Three electrons in a harmonic trap with a barrier, in one dimension

Three electrons (ħ = m = 1) move in the continuum on the whole line, in the potential v(x) = 0.125x² + exp(−(x − 1)²/0.25). They have the softened Coulomb repulsion w(r) = 0.5/√(r² + 0.0625). E is the lowest doublet, and E′ the lowest quartet.

Bounds, including those on v, orbital energies and Onsager's cost, are rounded outwards (lower ones down, upper ones up). Gaps come from the printed numbers.

Cutting the line at ±7 with Neumann conditions can only lower E, and v ≥ 6.125 outside. With one, two or three electrons out there, their repulsion dropped and the rest bounded as below, the energy is at least 1.391 + 6.125 = 7.516, 0.386 + 2 × 6.125 = 12.636 or 3 × 6.125 = 18.375. So a lower bound for |x| < 7 holds on the whole line, up to 7.516.

Inside the cuts, orbitals 1 to 4 have energies of at least 0.386, 0.956, 1.287, 1.868. Dropping w gives E ≥ 2 × 0.386 + 0.956 = 1.728.

Onsager: w is positive definite, so the three electrons with countercharges 0.6, 0.7 and 0.5 at −1.75, −0.25 and 2 have energy ≥ 0, self-terms included. In place of their repulsion, v gains 0.6w(|x + 1.75|) + 0.7w(|x + 0.25|) + 0.5w(|x − 2|), at a cost of ½(3 + 0.6² + 0.7² + 0.5²)w(0) + 0.42w(1.5) + 0.35w(2.25) + 0.3w(3.75) ≤ 4.356. The new levels inside the cuts give E ≥ 2 × 1.454 + 1.761 − 4.356 = 0.313, worse than dropping w.

A preliminary trial state gives E ≤ 2.93. Bazley's inequality w ≥ P[P(w + c)⁻¹P]⁻¹P − c holds for any projection P and shift c > 0. If P keeps the orbital products with energy under the cutoff 2.93 + 3c, all others stay at or above 2.93, and a finite matrix gives the bound. Projected singly, the pairs in the orbitals (1,1,2), even or odd under exchange, would trade means for harmonic means:
pair | number | ⟨w⟩ | 1/⟨1/(w + 0.05)⟩ − 0.05
(1,1) even | 1 | 0.763 | 0.490
(1,2) odd | 1.5 | 0.408 − 0.147 ≈ 0.261 | 0.214
(1,2) even | 0.5 | 0.408 + 0.147 ≈ 0.555 | 0.325
First order is about 1.728 + 0.763 + 1.5 × 0.261 + 0.5 × 0.555 ≈ 3.160. The cutoff 3.08 keeps seven doublets and gives 2.761. The best trial state's main configurations in the first eight orbitals have these uncertified weights.
orbitals | energy | in that matrix's lowest state | in the best trial state
(1,1,2) | 2 × 0.386 + 0.956 = 1.728 | 0.8461 | 0.7638
(1,1,3) | 2 × 0.386 + 1.287 = 2.059 | 0.0910 | 0.0979
(1,2,3) | 0.386 + 0.956 + 1.287 = 2.629 | 0.0376 | 0.0697
(1,1,4) | 2 × 0.386 + 1.868 = 2.640 | 0.0179 | 0.0292
(2,3,3) | 0.956 + 2 × 1.287 = 3.530 | left out | 0.0090
(1,2,4) | 0.386 + 0.956 + 1.868 = 3.210 | left out | 0.0077
(2,2,3) | 2 × 0.956 + 1.287 = 3.199 | left out | 0.0064
all others | – | 0.0074 | 0.0163

Rayleigh–Ritz with walls at ±7 gives upper bounds, and gaps are relative to w's effect, 1.20.
c | cutoff | Neumann states | lower | upper | gap | time
0.05 | 3.08 | 7 | 2.76 | 3.00 | 20% | 30 ms
0.3 | 3.83 | 18 | 2.849 | 2.947 | 8.2% | 30 ms
0.7 | 5.03 | 44 | 2.885 | 2.936 | 4.3% | 30 ms
1.5 | 7.43 | 158 | 2.907 | 2.928 | 1.8% | 50 ms
3 | 11.93 | 698 | 2.9175 | 2.9239 | 0.53% | 0.22 s
At the fixed cutoff 7.43, c = 0.075 gives 2.873, c = 0.75 gives 2.898, c = 1.5 gives 2.907 and c = 1.65 gives only the omitted states' 7.43 − 3 × 1.65 = 2.48. Altogether 2.9175 ≤ E ≤ 2.9239.

The same method encloses the other state.
state | bound without w (inside the cuts) | main orbitals and weight | lower | upper | minus E
lowest quartet | 2.629 | (1,2,3), 97% | 3.32364 | 3.32399 | [0.39974, 0.40649]

Other repulsions give:
w | E | E′ − E
0.05/√(r² + 0.0625) | [1.87003, 1.87026] | [0.83322, 0.83348]
0.125/√(r² + 0.0625) | [2.0699, 2.0711] | [0.73954, 0.74088]
0.25/√(r² + 0.0625) | [2.3781, 2.3814] | [0.60419, 0.60790]
0.75/√(r² + 0.0625) | [3.372, 3.387] | [0.2590, 0.2756]